Proving Temple's hypothesis for ¹Σ⁺, ³Σ⁺ and ³Π in BeLiHe⁷⁺ (line, R = 0.8 bohr)

Two electrons move in the continuum around fixed nuclei: Be, Li and He lie on a line in that order, with spacing R, where R = 0.8. In atomic units Ĥ = h₁ + h₂ + 1/r₁₂, with h = −∇²/2 − 4/r_Be − 3/r_Li − 2/r_He. Energies omit the nuclear repulsion, 6/0.8 + 12/0.8 + 8/1.6 = 27.5. The point group is C∞v, of whose rotations about the z axis only multiples of 45° are used to sort the states. In each of the sectors ¹Σ⁺ (totally symmetric), ³Σ⁺ and ³Π (transforming like x), the levels are E₀ ≤ E₁ ≤ …, with each multiplet counted once. How much repulsion must a bound on E₁ keep for Temple's inequality to bound E₀?

Bounds are rounded outwards (lower ones and ρ down, upper ones up). Gaps and widths come from the printed numbers, and the gaps are rounded up.

For a normalized ψ of K symmetrized correlated Gaussians, λ = ⟨Ĥ⟩ is an upper bound and r = (Ĥ − λ)ψ is the residual. If λ < ρ ≤ E₁, then (Ĥ − E₀)(Ĥ − ρ) ≥ 0, which gives Temple's E₀ ≥ λ − ‖r‖²/(ρ − λ). Even with half its kinetic energy, h is certified to stay above −24. So with T the electrons' kinetic energy and any s > 0, Ĥ + c ≥ (T + s)/2 for c = 48 + s/2. Dividing the product by Ĥ + c discounts the residual's short wavelengths, and gives the weighted bound E₀ ≥ λ − μ(ρ + c)/(ρ − λ) for a certified μ ≥ 2⟨r|(T + s)⁻¹|r⟩. Both norms are rounded up far enough to cover the rounding of λ.

The states of h below −1.8 are counted by the eigenvalues above 1 of its Birman–Schwinger kernel. Expanding that in 1950 Sturmians, with a bound on the rest, shows that eigenvalue number 32 is at most 0.977, so there are only 31: 11×σ + 6×π + 3×δ + φ. Gaussian orbitals |i⟩ approximate those, and 4×σ + 2×π more, marked °, allow for correlation. Bounds on their residuals prove h ≥ Σ eᵢ|i⟩⟨i| − 1.8(1 − P), where P projects on all 39. These are the main ones used below, with their radius about the centre of charge, their mean inverse distance from each kind of centre (which shows where they sit) and their e:

orbital | √⟨r²⟩ | ⟨1/r_Be⟩ | ⟨1/r_Li⟩ | ⟨1/r_He⟩ | e
1σ | 0.634 | 3.33 | 1.89 | 0.78 | −13.564
2σ | 0.671 | 1.99 | 2.67 | 1.30 | −10.604
3σ | 1.10 | 0.93 | 1.48 | 2.24 | −6.746
1π | 0.974 | 1.18 | 1.25 | 0.80 | −6.349
4σ | 1.4 | 1.13 | 0.90 | 0.67 | −5.074
2π | 1.3 | 0.91 | 0.91 | 0.88 | −4.389
6σ | 2.2 | 0.54 | 0.73 | 0.81 | −3.187
4π | 2.0 | 0.62 | 0.60 | 0.65 | −2.692
5π | 2.6 | 0.52 | 0.52 | 0.49 | −2.448
10σ | 3.6 | 0.36 | 0.44 | 0.46 | −1.922
7π° | 1.6 | 1.72 | 1.14 | 0.70 | −1.134
14σ° | 1.7 | 1.51 | 2.50 | 1.03 | −0.169

Without repulsion a configuration has its bare energy, the sum of its e. A state with an electron outside P is only known to lie above −13.564 − 1.8 = −15.364, a ceiling on every bound from these orbitals. Bazley's projection restores part of the repulsion: by Cauchy–Schwarz, 1/r₁₂ is at least the operator that is (Q r₁₂ Q)⁻¹ on a set Q of configurations and 0 elsewhere, so that replacement lowers every level. A bound is set either by an eigenvalue of the matrix inside Q or by something left outside. Q starts from the lowest two configurations. Each later step adds the lowest one outside if that holds the bound down, and otherwise the one that gains most at that step. The first few give a certificate: with their bare energies D on a diagonal and a rounded matrix M ≥ Q r₁₂ Q, completing squares in D + M⁻¹ − x leaves as many negative ones as there are eigenvalues below x. That is done with the exact M⁻¹ and shown rounded, without terms under 0.0005, and rounding M and x can leave it a little below the table's row for the same configurations. The conclusions use each table's last row, and not these short certificates. Each table also shows how far below λ the two bounds on E₀ fall with that ρ, rounded up.

¹Σ⁺ has 15·16/2 (σ⊗σ) + 8·9/2 (π⊗π) + 3·4/2 (δ⊗δ) + 1·2/2 (φ⊗φ) = 163 configurations. With K = 256 (20 s), λ = −25.172010, ‖r‖² = 1.28, s = 10, c = 53 and μ = 1.05×10⁻⁵.

added to Q | its bare energy | ρ set by | ρ | ρ − λ | Temple gap | weighted gap
nothing |  | 1σ 2σ | −24.168 | 1.004010 | 1.28 | 0.000302
(1σ)² | −13.564 − 13.564 = −27.128 | 1σ 2σ | −24.168 | 1.004010 | 1.28 | 0.000302
1σ 2σ | −13.564 − 10.604 = −24.168 | Q's matrix | −22.648 | 2.524010 | 0.508 | 0.000127
1σ 3σ | −13.564 − 6.746 = −20.310 | Q's matrix | −22.577 | 2.595010 | 0.494 | 0.000124
2σ 4σ | −10.604 − 5.074 = −15.678 | Q's matrix | −22.564 | 2.608010 | 0.491 | 0.000123
1σ 14σ° | −13.564 − 0.169 = −13.733 | Q's matrix | −22.551 | 2.621010 | 0.489 | 0.000122
1σ 6σ | −13.564 − 3.187 = −16.751 | Q's matrix | −22.539 | 2.633010 | 0.487 | 0.000122
all 163 |  | Q's matrix | −22.360 | 2.812010 | 0.456 | 0.000115

Dropping the repulsion already gives ρ > λ. For the first three, with x = −22.579:

rows of M | rows of M⁻¹, to four decimals | diagonal of D + M⁻¹ − x
0.642  −0.132  0.080 | 1.6226  0.2909  −0.0415 | −2.9264
−0.132  0.700  −0.255 | 0.2909  1.5871  0.2847 | −0.0019
0.080  −0.255  1.340 | −0.0415  0.2847  0.8029 | 3.0719

The quadratic form is about 3.072(v₃ − 0.014v₁ + 0.093v₂)² − 2.927(v₁ − 0.101v₂)² + 0.0014v₂². Outside Q nothing is below (2σ)² at −21.208, so E₁ ≥ −22.579, against the table's −22.577.

³Σ⁺ has 15·14/2 (σ⊗σ) + 8·7/2 (π⊗π) + 3·2/2 (δ⊗δ) = 136 configurations. With K = 256 (20 s), λ = −23.057750, ‖r‖² = 1.19, s = 10, c = 53 and μ = 1.24×10⁻⁵.

added to Q | its bare energy | ρ set by | ρ | ρ − λ | Temple gap | weighted gap
nothing |  | 1σ 3σ | −20.310 | 2.747750 | 0.434 | 0.000148
1σ 2σ | −13.564 − 10.604 = −24.168 | 1σ 3σ | −20.310 | 2.747750 | 0.434 | 0.000148
1σ 3σ | −13.564 − 6.746 = −20.310 | Q's matrix | −19.557 | 3.500750 | 0.340 | 0.000119
1σ 6σ | −13.564 − 3.187 = −16.751 | Q's matrix | −19.542 | 3.515750 | 0.339 | 0.000119
2σ 3σ | −10.604 − 6.746 = −17.350 | Q's matrix | −19.530 | 3.527750 | 0.338 | 0.000118
1σ 14σ° | −13.564 − 0.169 = −13.733 | Q's matrix | −19.519 | 3.538750 | 0.337 | 0.000118
1σ 10σ | −13.564 − 1.922 = −15.486 | Q's matrix | −19.508 | 3.549750 | 0.336 | 0.000117
all 136 |  | Q's matrix | −19.471 | 3.586750 | 0.332 | 0.000116

Dropping the repulsion already gives ρ > λ. For the first three, with x = −19.543:

rows of M | rows of M⁻¹, to four decimals | diagonal of D + M⁻¹ − x
1.015  −0.190  −0.040 | 1.0140  0.1467  0.0342 | −3.6110
−0.190  1.374  −0.261 | 0.1467  0.7650  0.0892 | −0.0020
−0.040  −0.261  2.305 | 0.0342  0.0892  0.4445 | 3.2365

The quadratic form is about −3.611(v₁ − 0.041v₂ − 0.009v₃)² + 3.237(v₃ + 0.028v₂)² + 0.0015v₂². Outside Q nothing is below 1σ 4σ at −18.638, so E₁ ≥ −19.543, against the table's −19.542.

³Π has 15·8 (σ⊗π) + 8·3 (π⊗δ) + 3·1 (δ⊗φ) = 147 configurations. With K = 256 (33 s), λ = −18.87187, ‖r‖² = 0.900, s = 10, c = 53 and μ = 5.95×10⁻⁵. This ψ also reaches ³Φ, which Bazley's bound puts above −15.439.

added to Q | its bare energy | ρ set by | ρ | ρ − λ | Temple gap | weighted gap
nothing |  | 1σ 2π | −17.953 | 0.91887 | 0.980 | 0.00227
1σ 1π | −13.564 − 6.349 = −19.913 | 1σ 2π | −17.953 | 0.91887 | 0.980 | 0.00227
1σ 2π | −13.564 − 4.389 = −17.953 | Q's matrix | −17.232 | 1.63987 | 0.549 | 0.00130
1σ 5π | −13.564 − 2.448 = −16.012 | Q's matrix | −17.215 | 1.65687 | 0.544 | 0.00129
1σ 7π° | −13.564 − 1.134 = −14.698 | Q's matrix | −17.194 | 1.67787 | 0.537 | 0.00127
1σ 4π | −13.564 − 2.692 = −16.256 | Q's matrix | −17.184 | 1.68787 | 0.534 | 0.00127
2σ 4π | −10.604 − 2.692 = −13.296 | Q's matrix | −17.180 | 1.69187 | 0.532 | 0.00126
all 147 |  | Q's matrix | −17.163 | 1.70887 | 0.527 | 0.00125

Dropping the repulsion already gives ρ > λ. For the first three, with x = −17.216:

rows of M | rows of M⁻¹, to four decimals | diagonal of D + M⁻¹ − x
1.090  −0.137  −0.035 | 0.9303  0.0959  0.0253 | −1.7667
−0.137  1.414  −0.320 | 0.0959  0.7382  0.0957 | 0.0012
−0.035  −0.320  2.503 | 0.0253  0.0957  0.4121 | 1.6161

The quadratic form is about −1.767(v₁ − 0.054v₂ − 0.014v₃)² + 1.616(v₃ + 0.060v₂)² + 0.0005v₂². Outside Q nothing is below 2σ 1π at −16.953, so E₁ ≥ −17.216, against the table's −17.215.

Below, E₀ is enclosed by λ and the smallest gap. Separate Ritz calculations bound E₁ from above. The width of E₀'s enclosure is given relative to the ionization energy (the ion's ground energy, from a separate trial function, less this level's upper bound: −13.561 + 25.172 = 11.611 for ¹Σ⁺, −13.561 + 23.057 = 9.496 for ³Σ⁺, −13.561 + 18.871 = 5.310 for ³Π).

sector | leading configurations of E₀ → E₁ (uncertified) | E₀ | width | E₁ | E₁ − E₀
¹Σ⁺ | (1σ)² (96%) → 1σ 2σ (94%) | [−25.172125, −25.172010] | 0.00099% | [−22.36, −22.192] | [2.812, 2.981]
³Σ⁺ | 1σ 2σ (over 99%) → 1σ 3σ (99%) | [−23.057866, −23.057750] | 0.0012% | [−19.471, −19.439] | [3.586, 3.619]
³Π | 1σ 1π (98%) → 1σ 2π (97%) | [−18.87312, −18.87187] | 0.024% | [−17.163, −17.129] | [1.708, 1.745]

The second Ritz value of ψ's Gaussians, −19.432 in ³Σ⁺ and −17.114 in ³Π, is above E₁ and would be a false ρ. The lowest triplet is ³Σ⁺, as the same methods give ³Π ≥ −18.87312, ³Δ ≥ −16.570, ³Φ ≥ −15.439 and at least −15.364 in every other sector.